Closed-form bounds for a C₁₃H₁₃ radical with one hexagon in the Hubbard model

The molecule is C₁₃H₁₃, with the SMILES [CH2]C(=C)C(=C)c1ccc(C=C)cc1. Its 13 carbons, numbered in that order, have one π orbital each, and the 13 bonds are 1–2–3, 4–5, 6–7–8–9–10–11, 12–13, 2–4, 4–6, 6–13 and 9–12. The Hamiltonian is H = −t Σ hᵢⱼ + U Σ nᵢ↑nᵢ↓, where hᵢⱼ = Σσ (c†ᵢσ cⱼσ + h.c.) hops along a bond. Here t = 1 and U = 3, so energies are in units of t.

We bracket E₀, the lowest energy of this finite lattice model with 13 π electrons, from the bond graph and its spectrum. Working figures are rounded, while bounds come from interval arithmetic.

Bounds are rounded outwards (lower ones down, upper ones up), and working figures to the nearest. Gaps and percentages come from the printed bounds, and a percentage after “at least” is rounded down.

The graph is bipartite, with the seven atoms 1, 3, 4, 7, 9, 11 and 13 on one sublattice and six on the other, so by Lieb's theorem the ground state has spin 1/2. Its adjacency matrix A has one zero eigenvalue, and the others are ±x, where y = x² solves y⁶ − 13y⁵ + 61y⁴ − 129y³ + 128y² − 56y + 8 = 0. So x = 2.2882, 1.9319, 1.4142, 1, 0.8740 and 0.5176. Dropping the repulsion gives E₀ ≥ −2Σx ≥ −16.052.

At half filling the repulsion equals 1.5Σ(nᵢ − 1)². Give each atom all of its repulsion and half of each hop. Its d neighbours act as one orbital with hopping √d/2, so that star's lowest energy is 0.75 − √(0.5625 + d). With four of degree 1, five of degree 2 and four of degree 3, E₀ ≥ −4×0.5000 − 5×0.8508 − 4×1.1375 = −10.8040.

Langer and Mattis's bound splits H − 9.75 by spin, into two copies of Tσ + 0.75Σsᵢ(nᵢσ − ½), where Tσ is one spin's hopping and sᵢ = 2nᵢ,−σ − 1 = ±1 is conserved. With s the diagonal matrix of those signs, each is at least −½tr√(A² + 0.5625 − 0.75(As + sA)). Changing sign on one sublattice reverses only the last term, so by concavity it can be dropped:
E₀ ≥ 9.75 − tr√(A² + 0.5625) ≈ 9.75 − 2(2.4080 + 2.0724 + 1.6008 + 1.2500 + 1.1517 + 0.9113) − 0.75 = −9.7884, and the certified bound is E₀ ≥ −9.789.

Counting closed walks avoids the eigenvalues. From tr A² = 26, Jensen's inequality gives E₀ ≥ 9.75 − 13√(2 + 0.5625) ≥ −11.061. The graph has 13 bonds, 17 two-bond paths, 20 three-bond paths, four three-armed stars and one 6-cycle, so tr A⁴ = 2×13 + 4×17 = 94 and tr A⁶ = 2×13 + 12×17 + 6×20 + 12×4 + 12×1 = 410. The Gauss rule with these moments of y = x² has nodes at the roots of 91y² − 481y + 304, 0.7339 and 4.5518, with weights 8.6890 and 4.3110. It can only overestimate √(y + 0.5625), whose fourth derivative is negative, so E₀ ≥ −9.893, which recovers 92% of the 1.272 that Jensen lost.

For upper bounds, let the two spins fill the negative levels of −A with opposite staggered potentials ±Δ. At Δ = 1, with ω = √(x² + Δ²), each eigenvalue ±x contributes −x²/ω to the hopping energy and Δ/ω to the total staggered moment.

x | eigenvalues | ω | x²/ω | Δ/ω
2.2882 | 2 | 2.497 | 2.097 | 0.400
1.9319 | 2 | 2.175 | 1.716 | 0.460
1.4142 | 2 | 1.732 | 1.155 | 0.577
1.0000 | 2 | 1.414 | 0.707 | 0.707
0.8740 | 2 | 1.328 | 0.575 | 0.753
0.5176 | 2 | 1.126 | 0.238 | 0.888
0.0000 | 1 | 1.000 | 0.000 | 1.000

The hopping energy is −12.976, and the moment per atom is m = 0.6592. Each atom's double occupancy is (1 − mᵢ²)/4, and uneven moments only lower the total, so this spin-density wave's repulsion is at most 9.75(1 − m²) ≈ 5.513, and E₀ ≤ −7.463. A self-consistent unrestricted determinant reaches −7.572, with |n↑ − n↓| = 0.82 (1, 3), 0.79 (5), 0.77 (11), 0.62 (10), 0.59 (7, 8, 12, 13), 0.54 (4), 0.51 (2) and 0.49 (6, 9) on the atoms in brackets.

A product of singlets puts the six-electron ground state on the hexagon {6, 7, 8, 9, 12, 13} (at most −4.4333) and the two-electron one on 2–3, 4–5 and 10–11 (1.5 − √6.25 = −1.0000 each), and leaves one electron on atom 1. The other four bonds average to zero, so E₀ ≤ −7.433.

With the unrestricted determinant, −9.789 ≤ E₀ ≤ −7.572, a gap of 29% of that state's binding energy from separate atoms. A matrix-product state of bond dimension 200 reaches −8.897, so at least 59% of that gap is on the upper side. The ground state is also a trial state at any other U′, with energy E₀ + (U′ − 3)D, where D = Σ⟨nᵢ↑nᵢ↓⟩. Langer and Mattis's bound is −13.402 at U′ = 1 and −6.739 at U′ = 6, so (−6.739 + 8.897)/3 ≤ D ≤ (−8.897 + 13.402)/2. The mean double occupancy D/13 therefore lies between 0.055 and 0.174.